The magnetization curve of a spin-½ Heisenberg branched chain with five sites and three pendant spins per cell

Each cell n ∈ ℤ has spins aₙ, bₙ, cₙ, dₙ and fₙ of length ½ (ħ = 1), and

H = H₀ − h Sᶻ_total, with H₀ = Σₙ [aₙ·bₙ + bₙ·cₙ + bₙ·dₙ + 2 (bₙ·fₙ + fₙ·bₙ₊₁)].

Bound M, the ground state's Sᶻ per cell, for h ≥ 0.

Bounds on energies, M and h are rounded outwards (lower ones down, upper ones up). Widths come from the printed bounds.

Let e(h) be the ground-state energy per cell. At h = 2.4, the translates of

K = a₂·b₂ + b₁·c₁ + b₁·d₁ + 2 b₁·f₁ + 2 f₁·b₂ − 2.4 aᶻ₂ − 1.3 bᶻ₁ − 1.1 bᶻ₂ − 2.4 cᶻ₁ − 2.4 dᶻ₁ − 2.4 fᶻ₁

add up to H. The lowest sectors of K begin at −3.485 for total Sᶻ = 0 (20 states), −6.184 for 1 (15), −5.910 for 2 (6) and −4.25 for 3 (1). So e(2.4) ≥ −6.184.

Below, L ≤ e comes in the same way from clusters of up to eleven spins, with optimized weights. These are separate certificates, which are not printed, and L(2.4) = −6.062 improves on the bound from K. A matrix-product state with ⟨H₀⟩ ≤ ε and magnetization m (both rounded safely) gives e ≤ U = ε − hm, rounded up. Reversing all spins shows that M ≥ 0 for h > 0. A ground state at h is a trial state at h′, so (h′ − h)M ≤ U(h) − L(h′), and the best h′ on each side gives the last column. A cluster certificate proves M = 2.5 for h > 5.001.

h | ε | m | U | L | proved M
0 | −2.4412 | 1.5 | −2.4412 | −2.485 | within ±1.51
0.4 | −2.4412 | 1.5 | −3.0412 | −3.053 | 1.39 to 1.51
0.8 | −2.4412 | 1.5 | −3.6412 | −3.6506 | 1.470 to 1.513
1.2 | −2.4412 | 1.5 | −4.2412 | −4.251 | 1.485 to 1.518
1.6 | −2.4412 | 1.5 | −4.8412 | −4.853 | 1.490 to 1.526
2 | −2.4412 | 1.5 | −5.4412 | −5.457 | 1.492 to 1.540
2.4 | −2.4412 | 1.5 | −6.0412 | −6.062 | 1.494 to 1.575
2.8 | −2.4412 | 1.5 | −6.6412 | −6.673 | 1.49 to 1.65
3.2 | −2.2359 | 1.5644 | −7.2419 | −7.301 | 1.49 to 1.84
3.6 | −1.5313 | 1.7742 | −7.9184 | −7.974 | 1.55 to 1.99
4 | −1.0515 | 1.9005 | −8.6535 | −8.711 | 1.69 to 2.11
4.4 | −0.4913 | 2.0338 | −9.44 | −9.513 | 1.83 to 2.25
4.8 | 0.373 | 2.2209 | −10.2873 | −10.338 | 1.97 to 2.41
5.2 | 1.75 | 2.5 | −11.25 | −11.25 | 2.5

The trial energy −2.4412 − 1.5h exceeds L(0.4) by at most 0.0118 and L(2.8) by at most 0.0318, so 1.5 − 0.0118/(h − 0.4) ≤ M ≤ 1.5 + 0.0318/(2.8 − h) in between. For 0.7 ≤ h ≤ 2.1, this keeps M within 1.460 to 1.546, where 3/2 is 3/5 of saturation. The trial state at h = 0 has, averaged over n, ⟨aᶻₙ⟩ = 0.481, ⟨bᶻₙ⟩ = −0.339, ⟨cᶻₙ⟩ = 0.481, ⟨dᶻₙ⟩ = 0.481, ⟨fᶻₙ⟩ = 0.396, ⟨aₙ·bₙ⟩ = −0.303, ⟨bₙ·cₙ⟩ = −0.303, ⟨bₙ·dₙ⟩ = −0.303, ⟨bₙ·fₙ⟩ = −0.383 and ⟨fₙ·bₙ₊₁⟩ = −0.383.

At h = 1.6, the rows 0.4 and 2.4 give (−3.053 + 4.8412)/1.2 ≤ M ≤ (−4.8412 + 6.062)/0.8. That interval depends on the cluster (a run of sites in the order a₁, b₁, c₁, d₁, f₁, a₂, …) as follows.

best of up to three clusters of each length, by the sum of both L | L(0.4) | L(2.4) | M(1.6) | width, as a part of saturation | time
f₁…f₂ | −3.184 | −6.391 | 1.38 to 1.94 | 22% | 0.05 s
d₁…f₂ | −3.184 | −6.391 | 1.38 to 1.94 | 22% | 0.09 s
a₁…c₂ | −3.391 | −6.152 | 1.20 to 1.64 | 18% | 0.1 s
b₁…f₂ | −3.102 | −6.091 | 1.44 to 1.57 | 5.2% | 0.3 s
a₁…f₂ | −3.095 | −6.091 | 1.45 to 1.57 | 4.8% | 0.3 s
first table (up to 11 spins) | −3.053 | −6.062 | 1.490 to 1.526 | 1.4% | 0.9 s

The rounded table can't prove an exactly flat plateau, but it limits how wide one can be. A state of magnetization M has ⟨H₀⟩ ≥ L + hM for every row of the first table. To be a ground state it must lie at or below every trial energy, which is possible only between the fields listed here for chosen values of M.

M | ⟨H₀⟩ ≥ | lowest h | highest h
1/2 | −2.485 | 0 | (−2.4412 + 2.485)/(1.5 − 0.5) ≤ 0.05
3/2 | −2.4506 | 0 | (−2.2359 + 2.4506)/(1.5644 − 1.5) ≤ 3.34